Temple and Schur bounds for Mn₃Cu₂ as a centred tetrahedron

Sites 1, 5 are Cu²⁺ (s = 1/2); sites 2, 3, 4 are Mn²⁺ (s = 5/2). H = Σ J Sᵢ·Sⱼ over 10 bonds (model values, cm⁻¹):
J = 30 on 1–2, 1–3, 3–5, 4–5
J = 26 on 1–4
J = 20 on 2–5
J = −20 on 1–5
J = 1 on 2–3, 2–4, 3–4
Bound E(S), the lowest energy of total spin S, and find the ground state's spin.

Bounds are rounded outwards (lower ones down, upper ones up), and the squared elements w and the terms of Schur's sum are rounded up. Errors and differences come from the printed numbers.

With S(…) summing spins, H is H₀ = −20 S₁·S₅ + S₂·S₄ + S(2,4)·S₃ + 30 S(1,5)·S(2,3,4) plus V = −4 S₁·S₄ − 10 S₂·S₅. If S(1,5), S(2,4) and S(2,3,4) have spins a, b and c, H₀ has Kambe's levels ε = −25 a(a+1) − 14.5 c(c+1) + 15 S(S+1) + 1.875. Piece by piece,
  −4 S₁·S₄ ≥ −4×(1/2)×(5/2) = −5
  −10 S₂·S₅ ≥ −10×(5/2)×(1/2) = −12.5
So V ≥ −5 − 12.5 = −17.5.

By Weyl, a sector's nth level is at least its nth ε − 17.5; ρ is this bound for n = 2. Its first Kambe state has ⟨H⟩ = η ≥ E, where each bond of V adds J × projection factors × the dot product of the groups it joins. V's squared elements w to other states follow from 6j symbols, and only nonzero ones are listed. Temple gives E ≥ η − Σw/(ρ − η) if η < ρ. The Schur complement gives E ≥ L if L < ρ and Σ w/(ε − 17.5 − L) ≤ η − L.

S = 13/2, 8 multiplets: (a, b, c) = (1, 5, 15/2) at ε = −241.25, (1, 4, 13/2) at −23.75, (1, 5, 13/2) at −23.75, (0, 4, 13/2) at 26.25, …
  η = −241.25 − 4×(1/2)×(1/3)×(−17/2) − 10×(1/3)×(1/2)×(−17/2) = −2657/12, between −221.4167 and −221.4166, and ρ = −41.25.
  To (1, 4, 13/2) at −23.75: w = (−4 + 10)²×13/42 < 11.15
  To (1, 5, 13/2) at −23.75: w = (−4 − 10)²×13/126 < 20.23
  To (0, 4, 13/2) at 26.25: w = (−4 − 10)²×5/14 = 70
  To (0, 5, 13/2) at 26.25: w = (−4 + 10)²×5/42 < 4.286
  Temple: E ≥ −221.4167 − 105.666/180.1666 ≥ −222.004.
  Schur: L = −221.913 works, as 11.15/180.663 + 20.23/180.663 + 70/230.663 + 4.286/230.663 ≤ 0.0618 + 0.112 + 0.3035 + 0.0186 = 0.4959 ≤ 0.4963.

S = 11/2, 12 multiplets: (a, b, c) = (1, 4, 13/2) at ε = −218.75, (1, 5, 13/2) at −218.75, (1, 3, 11/2) at −30.25, (1, 4, 11/2) at −30.25, …
  η = −218.75 − 4×(1/2)×(4/13)×(−15/2) − 10×(4/13)×(1/2)×(−15/2) = −10535/52, between −202.5962 and −202.5961. The lowest ε is degenerate, so Weyl's E ≥ −236.25 stands.

S = 9/2, 16 multiplets: (a, b, c) = (1, 3, 11/2) at ε = −195.25, (1, 4, 11/2) at −195.25, (1, 5, 11/2) at −195.25, (1, 2, 9/2) at −35.75, …
  η = −195.25 − 4×(1/2)×(3/11)×(−13/2) − 10×(3/11)×(1/2)×(−13/2) = −8045/44, between −182.841 and −182.8409. The lowest ε is degenerate, so Weyl's E ≥ −212.75 stands.

Diagonalization certifies −221.87928 ≤ E(13/2) ≤ −221.87927. Errors from that upper end, relative to η − E ≈ −221.4166 + 221.87927 = 0.46267, with Schur and Ritz keeping the lowest Kambe states exactly:
  Weyl: ≥ −258.75 (7969%)
  Temple: ≥ −222.004 (27%)
  1 state: ≥ −221.913 (7.3%), ≤ −221.4166 (100%)
  3 states: ≥ −221.903 (5.1%), ≤ −221.573 (66%)
  5 states: ≥ −221.87929 (<0.01%), ≤ −221.87903 (0.052%)
Second-order perturbation theory, −221.4166 − 11.15/217.5 − 20.23/217.5 − 70/267.5 − 4.286/267.5 ≈ −221.839, is too high by 8.7% of η − E.

For other spins Weyl gives E(7/2) ≥ −188.25 from (1, 2, 9/2), E(5/2) ≥ −162.75 from (1, 1, 7/2), E(3/2) ≥ −136.25 from (1, 0, 5/2), and no less for the rest. That leaves S = 11/2 and 13/2 open. With every sector diagonalized, E(13/2) ≤ −221.87927 and any other spin has E ≥ −203.8007, so 13/2 is lowest, by at least 18.07857 cm⁻¹.